Ground-state bootstrap of a Kerr oscillator with two-photon driving

A bosonic mode a has, with no cut-off on the number of quanta,
  H = 0.25a†³a³ + 0.5a†²a² − 2a†a − 0.25(a†² + a²).
Bound its lowest eigenvalue E₀ on both sides.

Bounds, including derived ones, are rounded outwards (lower ones down, upper ones up). Widths and growth factors come from the printed numbers.

Means are taken in a ground state, averaged over a → −a and complex conjugation, so they are real. The equation of motion is
  [a, H] = 0.75a†²a³ + a†a² − 0.5a† − 2a
For y(m, n) = ⟨a†ᵐaⁿ⟩, stationarity is the recursion
  0.75(m − n) y(m + 2, n + 2) + 0.25(m − n)(3m + 3n + 1) y(m + 1, n + 1) + 0.5n y(m + 1, n − 1) + 0.25(m − n)(m² + mn + n² − m − n − 8) y(m, n) − 0.5m y(m − 1, n + 1) + 0.25n(n − 1) y(m, n − 2) − 0.25m(m − 1) y(m − 2, n) = 0
Some of its first cases, as ⟨[O, H]⟩ = 0, are
  O = a²: 1.5⟨a†²a⁴⟩ + 3.5⟨a†a³⟩ − 3⟨a²⟩ − ⟨a†a⟩ − 0.5 = 0
  O = a†a³: 1.5⟨a†³a⁵⟩ + 6.5⟨a†²a⁴⟩ + 0.5⟨a⁴⟩ + 0.5⟨a†a³⟩ − 1.5⟨a†²a²⟩ − 1.5⟨a†a⟩ = 0
  O = a⁴: 3⟨a†²a⁶⟩ + 13⟨a†a⁵⟩ + 4⟨a⁴⟩ − 2⟨a†a³⟩ − 3⟨a²⟩ = 0
  O = a†a⁵: 3⟨a†³a⁷⟩ + 19⟨a†²a⁶⟩ + 0.5⟨a⁶⟩ + 17⟨a†a⁵⟩ − 2.5⟨a†²a⁴⟩ − 5⟨a†a³⟩ = 0
No operator lowers the ground energy, so ⟨O†[H, O]⟩ ≥ 0:
  O = a: −0.75⟨a†³a³⟩ − ⟨a†²a²⟩ + 0.5⟨a²⟩ + 2⟨a†a⟩ ≥ 0
  O = a†: 0.75⟨a†³a³⟩ + 3.25⟨a†²a²⟩ − 0.5⟨a²⟩ − 2 ≥ 0
  O = a†a: ⟨a²⟩ ≥ 0
  O = a²: −1.5⟨a†⁴a⁴⟩ − 3.5⟨a†³a³⟩ + ⟨a†a³⟩ + 3⟨a†²a²⟩ + 0.5⟨a²⟩ ≥ 0
  O = a†²: 1.5⟨a†⁴a⁴⟩ + 15.5⟨a†³a³⟩ − ⟨a†a³⟩ + 36⟨a†²a²⟩ − 2.5⟨a²⟩ + 9⟨a†a⟩ − 6 ≥ 0

For a short certificate, H equals −3.18 + Σ v†Gv, where the positive pivots of G's Gaussian elimination show that it is a sum of squares:
  v = (a², a†a, a†², 1), G = [0.02138, 0.1191, −0.00712, −0.253; 0.1191, 0.697, −0.0418, −1.47809; −0.00712, −0.0418, 0.00262, 0.0884; −0.253, −1.47809, 0.0884, 3.15706], pivots ≈ 0.021, 0.034, 1.1×10⁻⁴, 0.022
    v†Gv = −0.00712(a†⁴ + a⁴) + 0.0773(a†³a + a†a³) + 0.721a†²a² − 0.2482(a†² + a²) − 2.2487a†a + 3.1623
  v = (a³, a†a², a, a†), G = [0.041, 0, −0.0195, 0.00712; 0, 0.209, −0.215, −0.0578; −0.0195, −0.215, 0.231, 0.056; 0.00712, −0.0578, 0.056, 0.0177], pivots ≈ 0.041, 0.21, 5.5×10⁻⁴, 4.7×10⁻⁴
    v†Gv = 0.25a†³a³ + 0.00712(a†⁴ + a⁴) − 0.0773(a†³a + a†a³) − 0.221a†²a² − 0.0018(a†² + a²) + 0.2487a†a + 0.0177
So E₀ ≥ −3.18.

By themselves, squares O†O with O above degree 3 add nothing, since their leading terms can't cancel. They count in the rows that impose both ⟨O†O⟩ ≥ 0 and ⟨O†[H, O]⟩ ≥ 0. The table has the least and greatest ⟨H⟩ that the constraints allow, for all O up to a degree, from exactly checked semidefinite duals. The width between them is relative to 1.29, the best upper bound's gain over the best coherent state, whose energy is about −1.857.

constraints | free moments | lower | upper | width | seconds
squares only | 9 | −3.1467 | none | — | 0.03
both, degree 3 | 11 | −3.1467 | −2.55 | 0.46 | 0.07
both, degree 4 | 14 | −3.14573 | −2.68 | 0.36 | 0.09
both, degree 5 | 17 | −3.14546962 | −3.14546961 | 7.8×10⁻⁹ | 0.1

A trial state with 70 oscillator states gives E₀ ≤ −3.14546961. With constraints left out at degree 4, each bound's distance from the opposite end of the best interval, [−3.14546962, −3.14546961], grows by the factor in brackets:

restriction | lower | upper
O above degree 3 only annihilates | −3.1467 (×4.7) | −2.55 (×1.3)
O above degree 3 has at most one creation operator | −3.1467 (×4.7) | −2.55 (×1.3)
⟨O†[H, O]⟩ ≥ 0 only to degree 3, stationarity kept | −3.14623 (×2.9) | −2.55 (×1.3)
⟨O†O⟩ only to degree 3 | −3.14641 (×3.6) | −2.68 (×1.0)

With ⟨H⟩ at most the trial state's energy, the constraints bound other means, beside uncertified values.

mean of | certified at degree 4 | an optimum with squares only
a†a | [2.003, 2.027] | 2.02
a†²a² | [2.120, 2.193] | 2.18
a†² + a² | [1.138, 1.185] | 1.16

The best coherent state, rounded to a = 1.1, gives E₀ ≤ −1.850. On the Fock states |0⟩, |2⟩, |4⟩,
  H = [0, −0.25√2, 0; −0.25√2, −3, −0.5√3; 0, −0.5√3, 4],
and the vector (0.11, 1, 0.12) gives E₀ ≤ −3.14469. The ratio ⟨a†²a²⟩/⟨a†a⟩² is in [0.515, 0.547], so the number distribution is narrower than Poisson's.